The order of the low levels of two electrons on three charges 2/3 (equilateral triangle, R = 2 bohr)

Two electrons move in the continuum around fixed point charges: X(1), X(2) and X(3) form an equilateral triangle of side R, where R = 2. In atomic units Ĥ = h₁ + h₂ + 1/r₁₂, with h = −∇²/2 − (2/3)/r_X(1) − (2/3)/r_X(2) − (2/3)/r_X(3). Energies omit the Coulomb energy among the centres, 3·(4/9)/2 ≈ 0.667. The point group is D3h, with X(1) at (1.15, 0, 0), X(2) at (−0.58, 1.00, 0) and X(3) at (−0.58, −1.00, 0). Levels are numbered 1¹A₁′, 2¹A₁′, … in each sector. How much of their order can be proved?

Bounds are rounded outwards (lower ones down, upper ones up). Gaps come from the printed numbers.

The states of h below −0.095 are counted by the eigenvalues above 1 of its Birman–Schwinger kernel. Expanding that in 1518 Sturmians, with a bound on the rest, shows that eigenvalue number 31 is at most 0.935, so there are only 30: 7×a₁′ + 6×e′ + 4×a₂″ + 3×e″ + a₂′. Gaussian orbitals |i⟩ approximate those, and 2×e′ + e″ + 2×a₁′ + a₂″ more allow for correlation. Bounds on their residuals prove h ≥ Σ eᵢ|i⟩⟨i| − 0.095(1 − P), where P projects on all 39. These are the main ones used below, with their radius about the centre of charge and their e:

orbital | √⟨r²⟩ | e
1a₁′ | 1.71 | −0.9690
1e′ | 2.74 | −0.5144
1a₂″ | 3.36 | −0.4127
2a₁′ | 4.74 | −0.3386

Without repulsion a configuration has its bare energy, the sum of its e. A state with an electron outside P is only known to lie above −0.9690 − 0.095 = −1.0640, a ceiling on every bound from these orbitals. Bazley's projection restores part of the repulsion: by Cauchy–Schwarz, 1/r₁₂ is at least the operator that is (Q r₁₂ Q)⁻¹ on a set Q of configurations and 0 elsewhere, so that replacement lowers every level. Here Q holds all 1521 products, and the true Ĥ in the same space gives upper bounds (22 s). Each gap is relative to the level's distance below the one-electron ion at −0.969.

level | leading configuration (uncertified) | its bare energy | lower | upper | gap
1¹A₁′ | (1a₁′)² 91% | −0.9690 − 0.9690 = −1.9380 | −1.445 | −1.428 | 3.7%
1³E′ | 1a₁′ 1e′ 90% | −0.9690 − 0.5144 = −1.4834 | −1.167 | −1.162 | 2.6%
1³A₂″ | 1a₁′ 1a₂″ 80% | −0.9690 − 0.4127 = −1.3817 | −1.106 | −1.103 | 2.2%
1¹E′ | 1a₁′ 1e′ 55% | −0.9690 − 0.5144 = −1.4834 | −1.104 | −1.096 | 6.3%
1³A₁′ | 1a₁′ 2a₁′ 81% | −0.9690 − 0.3386 = −1.3076 | −1.096 | −1.094 | 1.6%
1¹A₂″ | 1a₁′ 1a₂″ 58% | −0.9690 − 0.4127 = −1.3817 | −1.084 | −1.080 | 3.6%
2¹A₁′ | 1a₁′ 2a₁′ 57% | −0.9690 − 0.3386 = −1.3076 | −1.080 | −1.075 | 4.7%

The same calculation puts every other level at −1.064 or above, so exactly 3·1 + 1·2 + 2·3 + 1·6 = 17 states lie lower, counting each level's spin and spatial degeneracy. The proved order is 1¹A₁′ < 1³E′ < {1³A₂″, 1¹E′, 1³A₁′} < {1¹A₂″, 2¹A₁′}, with chains of overlapping enclosures in braces. Within braces, 1³A₂″ lies below 1³A₁′. Repulsion puts 1³A₁′ below 1¹A₂″, although 1a₁′ 2a₁′ starts 0.0741 above 1a₁′ 1a₂″.

Separate Temple–Lehmann bounds with correlated Gaussians narrow 1¹A₁′ to [−1.430492574, −1.430491690], 1³E′ to [−1.1637046, −1.1636399], 1³A₂″ to [−1.1036338, −1.1036114] and 2¹A₁′ to [−1.07638, −1.07619]. That sharpens the order to 1¹A₁′ < 1³E′ < {1¹E′, 1³A₂″, 1³A₁′} < 1¹A₂″ < 2¹A₁′. Within braces, 1³A₂″ lies below 1³A₁′.

Where one configuration makes up at least half of both a triplet and a singlet of the same symmetry, the best of these enclosures test Hund's rule. The means are those of the pure configuration in each spin:

configuration | levels | ⟨r₁₂⟩ | ⟨1/r₁₂⟩ | singlet − triplet | lower level
1a₁′ 1e′ | 1³E′, 1¹E′ | 3.31, 2.60 | 0.351, 0.519 | [0.0596399, 0.0677046] | triplet
1a₁′ 1a₂″ | 1³A₂″, 1¹A₂″ | 3.69, 3.26 | 0.318, 0.400 | [0.0196114, 0.0236338] | triplet
1a₁′ 2a₁′ | 1³A₁′, 2¹A₁′ | 4.74, 4.64 | 0.244, 0.297 | [0.01762, 0.01981] | triplet